Foreseeing from small pieces where a 2-RDM bound needs help: 8 electrons in 8 orbitals of the molecule [OH][AlH2]

The molecule AlH₃O (SMILES [OH][AlH2]). Bond lengths in Å: O–Al 1.64; Al–H4, Al–H5 1.53. We keep 8 electrons in 8 localized RHF/def2-SVP orbitals, and freeze the other 16. Filled in the mean field: 1 = σ(O–Al), 2 = p(O), 3 = σ(Al–H4), 4 = σ(Al–H5). Empty: 5 = p(Al), 6 = σ*(O–Al), 7 = σ*(Al–H4), 8 = σ*(Al–H5).

H = Σ h_pq E_pq + ½ Σ (pq|rs)(E_pq E_rs − δ_qr E_ps), where E_pq = a_p†a_q + b_p†b_q, and a and b annihilate up and down electrons. Our bounds are for this finite model, defined by these rounded integrals, with h_pq = h_qp, (pq|rs) = (qp|rs) = (rs|pq) and all others zero. Repulsion integrals under 12 were replaced by their mean field. All energies are in millihartree.
h11 = −4052, h22 = −3277, h33 = −2389, h44 = −2389, h55 = −2114, h66 = −2218, h77 = −1930, h88 = −1930, h13 = −47, h14 = −47, h16 = −324, h17 = 63, h18 = 63, h25 = 231, h34 = −51, h36 = 83, h37 = −58, h38 = −49, h46 = 83, h47 = −49, h48 = −58, h67 = 135, h68 = 135, h78 = −6
(11|11) = 842, (11|22) = 675, (11|33) = 235, (11|44) = 235, (11|55) = 309, (11|66) = 439, (11|77) = 285, (11|88) = 285, (22|22) = 699, (22|33) = 207, (22|44) = 207, (22|55) = 287, (22|66) = 374, (22|77) = 251, (22|88) = 251, (33|33) = 562, (33|44) = 232, (33|55) = 279, (33|66) = 266, (33|77) = 458, (33|88) = 253, (44|44) = 562, (44|55) = 279, (44|66) = 266, (44|77) = 253, (44|88) = 458, (55|55) = 310, (55|66) = 285, (55|77) = 284, (55|88) = 284, (66|66) = 330, (66|77) = 281, (66|88) = 281, (77|77) = 417, (77|88) = 267, (88|88) = 417
(12|12) = 103, (16|16) = 74, (25|25) = 38, (26|26) = 18, (35|35) = 20, (36|36) = 15, (37|37) = 103, (38|38) = 13, (45|45) = 20, (46|46) = 15, (47|47) = 13, (48|48) = 103, (56|56) = 23, (57|57) = 26, (58|58) = 26, (67|67) = 27, (68|68) = 27, (78|78) = 18
(11|16) = 154, (11|17) = −38, (11|18) = −38, (11|25) = −95, (11|36) = −30, (11|37) = 31, (11|46) = −30, (11|48) = 31, (11|67) = −48, (11|68) = −48, (11|78) = −36, (22|16) = 119, (22|17) = −28, (22|18) = −28, (22|25) = −114, (22|36) = −25, (22|37) = 24, (22|46) = −25, (22|48) = 24, (22|67) = −37, (22|68) = −37, (22|78) = −33, (33|16) = −13, (33|17) = 15, (33|25) = 14, (33|37) = −105, (33|38) = −18, (33|46) = 14, (33|47) = 34, (33|48) = 26, (33|67) = −14, (33|68) = 33, (33|78) = 28, (44|16) = −13, (44|18) = 15, (44|25) = 14, (44|36) = 14, (44|37) = 26, (44|38) = 34, (44|47) = −18, (44|48) = −105, (44|67) = 33, (44|68) = −14, (44|78) = 28, (55|37) = 25, (55|48) = 25, (66|16) = 36, (66|25) = −20, (66|37) = 23, (66|48) = 23, (66|67) = −17, (66|68) = −17, (77|37) = −75, (77|47) = 23, (77|48) = 23, (77|67) = −15, (77|68) = 16, (77|78) = 17, (88|37) = 23, (88|38) = 23, (88|48) = −75, (88|67) = 16, (88|68) = −15, (88|78) = 17
(12|15) = −17, (12|26) = 14, (12|56) = −27, (16|17) = −16, (16|18) = −16, (16|25) = −40, (35|57) = 20, (35|58) = 12, (36|67) = 15, (37|38) = 14, (45|57) = 12, (45|58) = 20, (46|68) = 15, (47|48) = 14, (57|58) = 14

We want to raise a lower bound on the energy E of the lowest singlet. In a large molecule, trying every condition would be too slow. Can small pieces of it, as in the method of increments, tell us which to add? The variational 2-RDM (two-electron reduced density matrix) lower bound, or bootstrap, is a semidefinite program. Its unknowns are the one- and two-body moments (expectation values), and it minimizes ⟨H⟩ under conditions that the true state meets. The moments that it finds, the minimizer, need not be those of any state. They can be taken real, and averaged over spin rotations and the changes of orbitals' signs that leave H unchanged. We start with the sum rules ⟨N⟩ = 8, ⟨E_pq N⟩ = 8⟨E_pq⟩ and ⟨S²⟩ = 0, and with ⟨O†O⟩ ≥ 0 for every O that removes two electrons (the P condition), adds two (Q) or moves one (G). At each step we try several further conditions, and keep the cheapest that gains at least three quarters as much as the best.

For orbital 1, say, α1 = a1†a1, β1 = b1†b1, α1′ = 1 − α1, n1 = E11, m1 = 2 − n1, S1 is its spin, and z1, s1 and d1 project on zero, single and double occupation. A configuration lists the number of electrons in each orbital. The upper bound comes from a truncated configuration-interaction (CI) trial state, here multireference CISD (up to two electrons moved from 22220000, 22020020 or 22200002), at −14619.367. Its main configurations, with their weights rounded down, are 22220000 97.6%, 22020020 0.74%, 22200002 0.74%, 11221100 0.23%, 20222000 0.11%, 21221000 0.10%. We build several such states with the help of full CI, which is affordable here, and pick one with a small error. Full CI also guides the search, by showing how much is left to gain. Numbers are computed in floating point unless they are called proved. Proved bounds are rounded outwards. Unproved energies and gains can be off by 1 in their last digit, as we round them so that they add up. Working uses the printed numbers, an expectation value given without working uses the unrounded moments, and a 0 may be a small number rounded.

We group each empty orbital with the filled one with which it has the largest exchange integral (pq|pq), which gives {1,6}, {2,5}, {3,7} and {4,8}. A piece is a few of these groups, with the other orbitals frozen at their mean-field occupations. P, Q and G are exact for two electrons or two holes, so the error starts with pairs of groups. We compare them with the lowest singlet of each such piece that has two to four empty orbitals.
piece | filled orbitals | largest integral that excites both | gap
{1,2,5,6} | σ(O–Al) and p(O) | (16|25) = −40 | 0.028
{1,3,6,7} | σ(O–Al) and σ(Al–H4) | none | 0.178
{1,4,6,8} | σ(O–Al) and σ(Al–H5) | none | 0.178
{2,3,5,7} | p(O) and σ(Al–H4) | none | 0.251
{2,4,5,8} | p(O) and σ(Al–H5) | none | 0.251
{3,4,7,8} | σ(Al–H4) and σ(Al–H5) | none | 0.086
If these errors simply added, the whole bound's would be 0.972.

Step 1. P, Q and G give −14623.800, which leaves a gap of 4.433. We show a few of the moments, rounded, in units of 10⁻⁴. We mostly pick ones that differ a lot from the trial state's, or that a test below depends on.
moment | meaning | trial state | minimizer
m1n6 | holes in σ(O–Al) times electrons in σ*(O–Al) | 70 | 112
m2n6 | holes in p(O) times electrons in σ*(O–Al) | 30 | 87
m3m4 | holes in σ(Al–H4) times holes in σ(Al–H5) | 4 | 169
m3n5 | holes in σ(Al–H4) times electrons in p(Al) | 14 | 179
m3n7 | holes in σ(Al–H4) times electrons in σ*(Al–H4) | 316 | 372
E73² | a pair from σ(Al–H4) to σ*(Al–H4) | −1733 | −1853
E61E52 | electrons from σ(O–Al) to σ*(O–Al) and from p(O) to p(Al) | 964 | 1185
Against the trial state, the minimizer changes the terms of H that move no electrons by +8.41. Among the others, it saves most on moving two electrons from σ(O–Al) and p(O) to p(Al) and σ*(O–Al) (−1.77), then a pair from σ(Al–H4) to σ*(Al–H4) (−1.24), then a pair from σ(Al–H5) to σ*(Al–H5) (−1.24).
With K = n5 + n6 + n7 + n8 electrons excited, ⟨K(K − 1)⟩/⟨K⟩ would be 1 for double excitations alone. It is 1.00 in the trial state and 2.78 in the minimizer, whose excitations come in larger bunches.

To find the numbered tests, we scan thousands of simple inequalities at the minimizer, and pick a few that it breaks, favouring short ones with a large estimated gain.

(1) An odd number of electrons in σ(O–Al), p(O) and σ*(O–Al) leaves a net spin. With Y = m1 + m2 − n6 − 1 and T = S1 − S2 + S6, Y + 2Tz is odd, so its square is at least 1, and averaging over rotations gives 3Y² + 4T² ≥ 3.
⟨Y²⟩ = ⟨1 − m1 − m2 + 3 n6 + 2 z1 + 2 z2 + 2 d6 + 2 m1m2 − 2 m1n6 − 2 m2n6⟩ = 10000 − 76 − 120 + 3(87) + 2(21) + 2(33) + 2(23) + 2(43) − 2(112) − 2(87) = 9907
⟨T²⟩ = ⟨¾ s1 + ¾ s2 + ¾ s6 − 2 S1·S2 + 2 S1·S6 − 2 S2·S6⟩ = ¾(33) + ¾(53) + ¾(41) − 2(2) + 2(−27) − 2(0) ≈ 37
⟨3Y² + 4T² − 3⟩ = 3(9907) + 4(37) − 30000 = −131, which is impossible. The trial state gives 40.

Erdahl's T2 condition is ⟨O†O + OO†⟩ ≥ 0 for any sum O of products of a creator followed by two annihilators. The three-body terms cancel.
(2) This tests the amplitude for moving a pair from σ(Al–H4) to σ(Al–H5) with the T2 operators u = b4†a3a7, v = b4†a3a4 and w = b3†a4a7, writing (u,v) for ⟨u†v + vu†⟩.
(u,u) = ⟨α3β4′α7 + α3′β4α7′⟩ = ⟨½ m3 − ¼ m3m4 − ¼ m3n7 + ¼ m4n7 + ⅓ S3·S4 + ⅓ S3·S7 + ⅓ S4·S7⟩ = ½(212) − ¼(169) − ¼(372) + ¼(114) + ⅓(−1) + ⅓(−1) + ⅓(0) ≈ −1.4, which is already impossible
(v,v) = ⟨α3α4β4′ + α3′α4′β4⟩ = ⟨½ m4 − z4 + ⅔ S3·S4⟩ = ½(212) − 103 + ⅔(−1) ≈ 2.3
(w,w) = ⟨β3′α4α7 + β3α4′α7′⟩ = ⟨½ m4 − ¼ m3m4 + ¼ m3n7 − ¼ m4n7 + ⅓ S3·S4 + ⅓ S3·S7 + ⅓ S4·S7⟩ = ½(212) − ¼(169) + ¼(372) − ¼(114) + ⅓(−1) + ⅓(−1) + ⅓(0) ≈ 128
(u,v) = ⟨−a7†a4α3′ + a7†a4β4′⟩ = ⟨½ E74m4 − ⅙ E74m3 − ⅙ E73E34⟩ = ½(−5) − ⅙(20) − ⅙(8) ≈ −7.2
(u,w) = ⟨−a4†b4†b3a3⟩ = ⟨−½ E43²⟩ = −½(78) = −39
(v,w) = ⟨a7†b4†b3a3⟩ = ⟨½ E43E73⟩ = ½(10) = 5
For O = 4u + 2v + w, (O,O) = 16(−1.4) + 4(2.3) + 128 + 16(−7.2) + 8(−39) + 4(5) ≈ −292, which is impossible. The trial state gives 140.

T1 is like T2, but for products of three annihilators. Braces limit O to some orbitals. Doublet or quartet limits O to that spin. We can ask that a few orbitals have a positive reduced density matrix, with only the electron numbers and spins that the other orbitals can complete. Its higher moments are new unknowns, shared with any other condition on those orbitals.
A condition's cost is its number of Lagrange multipliers: one for an equation or inequality, and r(r + 1)/2 for each spin block with r rows, which makes 6304 for P, Q and G. Its gain is the rise in the bound when we add it and solve again. Its gain in its piece is defined in the same way, for the piece made of its own orbitals, with the conditions kept so far that lie there.
condition | cost | gain in its piece | gain
T1 on {1,4,6,8} | 220 | 0.178 | 0.043
quartet T2 on {1,2,5,6} | 300 | 0.017 | 0.206
density matrix of {1,3,6,7} | 945 | 0.178 | 0.348
density matrix of {2,3,5,7} | 945 | 0.251 | 0.278
density matrix of {2,4,5,8} | 945 | 0.251 | 0.278
density matrix of {3,4,7,8} | 945 | 0.086 | 1.007
We keep the density matrix of {3,4,7,8}, and the gap falls to 3.426.

Step 2. The unit is now 10⁻⁵.
moment | meaning | trial state | minimizer
z1 | σ(O–Al) empty | 124 | 203
m2m3 | holes in p(O) times holes in σ(Al–H4) | 16 | 1088
m2m4 | holes in p(O) times holes in σ(Al–H5) | 16 | 1088
m2n6 | holes in p(O) times electrons in σ*(O–Al) | 295 | 778
E61E52 | electrons from σ(O–Al) to σ*(O–Al) and from p(O) to p(Al) | 9636 | 11521
⟨K(K − 1)⟩/⟨K⟩ is 2.29, against 1.00 in the trial state.

The negative eigenvalues of the whole T1 matrix, over spin orbitals, add up to −11175 in those units, with most weight on products of the orbitals 346 (5%), 345 (4%), 367 (4%) and 468 (4%). Those of T2 add up to −58295, led by 7†36 (1%), 8†46 (1%), 7†46 (1%) and 8†36 (1%).

(3) The spin of σ*(O–Al) can couple to σ(O–Al) only while that holds one electron, and S1·S6 is −¾ in a singlet and ¼ in a triplet. So S1·S6 ≥ −¾ s1.
⟨¾ s1 + S1·S6⟩ = ¾(315) + (−253) = −16.75, which is impossible. The trial state gives 5.1.

(4) An odd number of electrons in σ(O–Al), p(O) and σ*(O–Al) leaves a net spin. With Y = m1 + m2 − n6 − 1 and T = S1 + S2 + S6, Y + 2Tz is odd, so 3Y² + 4T² ≥ 3.
⟨Y²⟩ = ⟨1 − m1 − m2 + 3 n6 + 2 z1 + 2 z2 + 2 d6 + 2 m1m2 − 2 m1n6 − 2 m2n6⟩ = 100000 − 722 − 1092 + 3(818) + 2(203) + 2(302) + 2(210) + 2(401) − 2(1059) − 2(778) = 99198
⟨T²⟩ = ⟨¾ s1 + ¾ s2 + ¾ s6 + 2 S1·S2 + 2 S1·S6 + 2 S2·S6⟩ = ¾(315) + ¾(488) + ¾(397) + 2(17) + 2(−253) + 2(−9) = 410
⟨3Y² + 4T² − 3⟩ = 3(99198) + 4(410) − 300000 = −766, which is impossible. The trial state gives 401.

condition | cost | gain in its piece | gain
T1 on {1,2,5,6} | 220 | 0.017 | 0.097
T1 on {2,3,5,7} | 220 | 0.250 | 0.017
quartet T2 on {3,4,7,8} | 300 | 0.000 | 0.000
density matrix of {1,3,6,7} | 945 | 0.178 | 0.280
density matrix of {1,4,6,8} | 945 | 0.178 | 0.280
density matrix of {2,4,5,8} | 945 | 0.251 | 0.191
T1 on {2,3,4,5,7,8} | 2695 | 0.493 | 0.416
We keep T1 on {2,3,4,5,7,8}, and the gap falls to 3.010.

Step 3. The unit is now 10⁻⁴.
moment | meaning | trial state | minimizer
d7 | σ*(Al–H4) doubly occupied | 77 | 84
m3n6 | holes in σ(Al–H4) times electrons in σ*(O–Al) | 4 | 91
m4n6 | holes in σ(Al–H5) times electrons in σ*(O–Al) | 4 | 91
E87m1 | an electron from σ*(Al–H4) to σ*(Al–H5), times holes in σ(O–Al) | 2 | −48
E61E52 | electrons from σ(O–Al) to σ*(O–Al) and from p(O) to p(Al) | 964 | 1136
⟨K(K − 1)⟩/⟨K⟩ is 2.09, against 1.00 in the trial state.

(5) This tests the amplitude for moving an electron from σ*(Al–H4) to σ*(Al–H5) with the T2 operators u = b7†b1a7, v = b7†b1a8 and w = b8†b1a7.
(u,u) = ⟨β1α7β7′ + β1′α7′β7⟩ = ⟨½ n7 − d7 − ⅔ S1·S7⟩ = ½(181) − 84 − ⅔(1) ≈ 5.8
(v,v) = ⟨β1β7′α8 + β1′β7α8′⟩ = ⟨½ n8 + ¼ m1n7 − ¼ m1n8 − ¼ n7n8 − ⅓ S1·S7 − ⅓ S1·S8 + ⅓ S7·S8⟩ = ½(181) + ¼(81) − ¼(81) − ¼(18) − ⅓(1) − ⅓(1) + ⅓(−7) = 83
(w,w) = ⟨β1α7β8′ + β1′α7′β8⟩ = ⟨½ n7 − ¼ m1n7 + ¼ m1n8 − ¼ n7n8 − ⅓ S1·S7 − ⅓ S1·S8 + ⅓ S7·S8⟩ = ½(181) − ¼(81) + ¼(81) − ¼(18) − ⅓(1) − ⅓(1) + ⅓(−7) = 83
(u,v) = ⟨a8†a7 − a8†a7β1′ − a8†a7β7⟩ = ⟨½ E87 − ½ n7E87 − ⅓ E87m1 + ⅙ E81E17⟩ = ½(62) − ½(30) − ⅓(−48) + ⅙(−21) = 28.5
(u,w) = ⟨b8†b7β1′ − b8†b7α7⟩ = ⟨−½ n7E87 + ⅙ E87m1 + ⅙ E81E17⟩ = −½(30) + ⅙(−48) + ⅙(−21) = −26.5
(v,w) = ⟨−a8†b8†b7a7⟩ = ⟨−½ E87²⟩ = −½(33) = −16.5
For O = 4u − v + w, (O,O) = 16(5.8) + 83 + 83 − 8(28.5) + 8(−26.5) − 2(−16.5) ≈ −148, which is impossible. The trial state gives 45.

T2′ extends T2 by letting each of its two squares add its own single annihilators, on any of the same orbitals, to O.
From here on, if no candidate gains much, we also try T2′ on one or two pieces of three groups, which we pick by an estimate on the whole molecule.
condition | cost | gain in its piece | gain
T1 on {1,2,5,6} | 220 | 0.017 | 0.034
T1 on {1,3,6,7} | 220 | 0.178 | 0.033
T1 on {3,4,7,8} | 220 | 0.000 | 0.000
quartet T2 on {2,3,5,7} | 300 | 0.250 | 0.029
density matrix of {1,4,6,8} | 945 | 0.178 | 0.353
density matrix of {2,4,5,8} | 945 | 0.251 | 0.132
T1 on {1,2,4,5,6,8} | 2695 | 0.989 | 0.222
quartet T2 on {1,2,3,5,6,7} | 4095 | 0.978 | 0.247
T2′ on {1,2,3,5,6,7} | 30201 | 1.308 | 0.673
T2′ on {1,3,4,6,7,8} | 30201 | 0.806 | 1.570
The last addition has raised the gain of the density matrix of {1,4,6,8} from 0.280 to 0.353. We keep T2′ on {1,3,4,6,7,8}, and the gap falls to 1.440.

Step 4.
moment | meaning | trial state | minimizer
n5 | electrons in p(Al) | 71 | 105
m2m3 | holes in p(O) times holes in σ(Al–H4) | 2 | 55
m2m4 | holes in p(O) times holes in σ(Al–H5) | 2 | 55
E52 | an electron from p(O) to p(Al) | 437 | 454
E52² | a pair from p(O) to p(Al) | −679 | −870
Against the trial state, the minimizer changes the terms of H that move no electrons by +3.35. Among the others, it saves most on moving a pair from p(O) to p(Al) (−0.72), then an electron from p(O) to p(Al) (−0.66), then two electrons from σ(O–Al) and p(O) to p(Al) and σ*(O–Al) (−0.59).
⟨K(K − 1)⟩/⟨K⟩ is 1.52, against 1.00 in the trial state.

The negative eigenvalues of T1 add up to −119, led by 267 (8%), 268 (8%), 126 (8%) and 255 (6%). Those of T2 add up to −704, led by 5†16 (4%), 5†26 (3%), 2†25 (3%) and 5†25 (2%).

condition | cost | gain in its piece | gain
quartet T2 on {3,4,7,8} | 300 | 0.000 | 0.000
density matrix of {1,3,6,7} | 945 | 0.178 | 0.000
density matrix of {1,4,6,8} | 945 | 0.178 | 0.000
density matrix of {2,3,5,7} | 945 | 0.251 | 0.082
density matrix of {2,4,5,8} | 945 | 0.251 | 0.082
T2′ on {1,2,5,6} | 2928 | 0.028 | 0.063
quartet T2 on {1,2,3,5,6,7} | 4095 | 0.978 | 0.106
quartet T2 on {1,3,4,6,7,8} | 4095 | 0.000 | 0.000
T2′ on {1,2,3,5,6,7} | 30201 | 1.308 | 0.199
T2′ on {1,2,4,5,6,8} | 30201 | 1.308 | 0.199
The last addition has cut the gain of the density matrix of {1,4,6,8} from 0.353 to 0.000. We keep T2′ on {1,2,3,5,6,7}, and the gap falls to 1.241.

At two of the four steps, a condition with the largest gain in its piece also gained most in the whole. These four additions cost 64042. Leaving out each addition in turn would lose 0.010, 0.337, 1.096 and 0.199. For comparison, P, Q and G would leave 1.656 with all of T1 at a cost of 15792, or 0.452 with all of T2′ at a cost of 164856.

For the conditions that we kept, the Lagrange multipliers write H as a constant plus terms with nonnegative expectation values (a sum-of-squares certificate, too long to print). Rounding them and the trial state, checking in exact arithmetic and rounding the result outwards proves −14620.608 ≤ E ≤ −14619.366.
Evaluating the certificate in the trial state shows where the remaining gap is, rounded so as to add up: 0.041 in P, 0.199 in Q, 0.382 in G, 0.011 in the density matrix of {3,4,7,8}, 0.224 in T1 on {2,3,4,5,7,8}, 0.162 in T2′ on {1,3,4,6,7,8} and 0.222 in T2′ on {1,2,3,5,6,7}. Full CI gives −14619.749, so 0.382 of the gap is the trial state's own error.